The magnetization curve of a spin-(3/2, ½) Heisenberg strip with two sites and one square per cell

Each cell n ∈ ℤ has spins aₙ and bₙ of lengths 3/2 and ½ (ħ = 1), and

H = H₀ − h Sᶻ_total, with H₀ = Σₙ [0.5 (aₙ·bₙ + bₙ·aₙ₊₂) + aₙ·aₙ₊₁].

Bound M, the ground state's Sᶻ per cell, for h ≥ 0.

Bounds on energies, M and h are rounded outwards (lower ones down, upper ones up). Widths come from the printed bounds.

Let e(h) be the ground-state energy per cell. At h = 4.8, the translates of

K = 0.25 a₁·b₁ + 0.25 a₂·b₂ + 0.5 b₁·a₃ + 0.5 a₁·a₂ + 0.5 a₂·a₃ − 1.25 aᶻ₁ − 2.3 aᶻ₂ − 1.25 aᶻ₃ − 4 bᶻ₁ − 0.8 bᶻ₂

add up to H. The lowest sectors of K begin at −6.704 for total Sᶻ = 3/2 (38 states), −7.174 for 5/2 (25), −7.406 for 7/2 (13) and −7.240 for 9/2 (5). So e(4.8) ≥ −7.406.

Below, L ≤ e comes in the same way from clusters of up to eight spins, with optimized weights. These are separate certificates, which are not printed, and L(4.8) = −7.288 improves on the bound from K. A matrix-product state with ⟨H₀⟩ ≤ ε and magnetization m (both rounded safely) gives e ≤ U = ε − hm, rounded up. Reversing all spins shows that M ≥ 0 for h > 0. A ground state at h is a trial state at h′, so (h′ − h)M ≤ U(h) − L(h′), and the best h′ on each side gives the last column. A cluster certificate proves M = 2 for h > 6.646.

h | ε | m | U | L | proved M
0 | −3.5831 | 0 | −3.5831 | −3.75001 | within ±0.33
0.6 | −3.5171 | 0.2061 | −3.6407 | −3.792 | 0 to 0.54
1.2 | −3.3211 | 0.4254 | −3.8315 | −3.975 | 0.06 to 0.73
1.8 | −3.0383 | 0.6148 | −4.1449 | −4.28 | 0.29 to 0.89
2.4 | −2.6836 | 0.784 | −4.5652 | −4.705 | 0.49 to 1.04
3 | −2.2503 | 0.9446 | −5.0841 | −5.205 | 0.67 to 1.20
3.6 | −1.7299 | 1.1023 | −5.6981 | −5.805 | 0.82 to 1.33
4.2 | −1.1169 | 1.2595 | −6.4068 | −6.515 | 1.00 to 1.47
4.8 | −0.4068 | 1.4173 | −7.2098 | −7.288 | 1.17 to 1.63
5.4 | 0.4092 | 1.5773 | −8.1082 | −8.184 | 1.36 to 1.76
6 | 1.3383 | 1.7402 | −9.1029 | −9.162 | 1.53 to 1.85
6.6 | 2.6267 | 1.9436 | −10.201 | −10.2115 | 1.73 to 1.999
7.2 | 3 | 2 | −11.4 | −11.4 | 2

The trial magnetization rises at every step of this grid until it saturates.

At h = 3.6, the rows 2.4 and 4.8 give (−4.705 + 5.6981)/1.2 ≤ M ≤ (−5.6981 + 7.288)/1.2. That interval depends on the cluster (a run of sites in the order a₁, b₁, a₂, …) as follows. The row a₁…a₃ beats the −7.406 of K on the same cluster, because K has simple weights in place of the optimal ones.

best of up to three clusters of each length, by the sum of both L | L(2.4) | L(4.8) | M(3.6) | width, as a part of saturation | time
b₁…a₃ | −5.237 | −7.523 | 0.38 to 1.53 | 58% | 0.06 s
a₁…a₃ | −4.813 | −7.393 | 0.73 to 1.42 | 35% | 0.2 s
b₁…a₄ | −4.783 | −7.387 | 0.76 to 1.41 | 33% | 0.4 s
a₁…a₄ | −4.715 | −7.291 | 0.81 to 1.33 | 26% | 1 s
first table (up to 8 spins) | −4.705 | −7.288 | 0.82 to 1.33 | 26% | 1 s

The rounded table can't prove an exactly flat plateau, but it limits how wide one can be. A state of magnetization M has ⟨H₀⟩ ≥ L + hM for every row of the first table. To be a ground state it must lie at or below every trial energy, which is possible only between the fields listed here for chosen values of M.

M | ⟨H₀⟩ ≥ | lowest h | highest h
0 | −3.75001 | 0 | (−3.3211 + 3.75001)/0.4254 ≤ 1.01
1 | −2.205 | (−2.205 + 2.6836)/(1 − 0.784) ≥ 2.21 | (−1.1169 + 2.205)/(1.2595 − 1) ≤ 4.20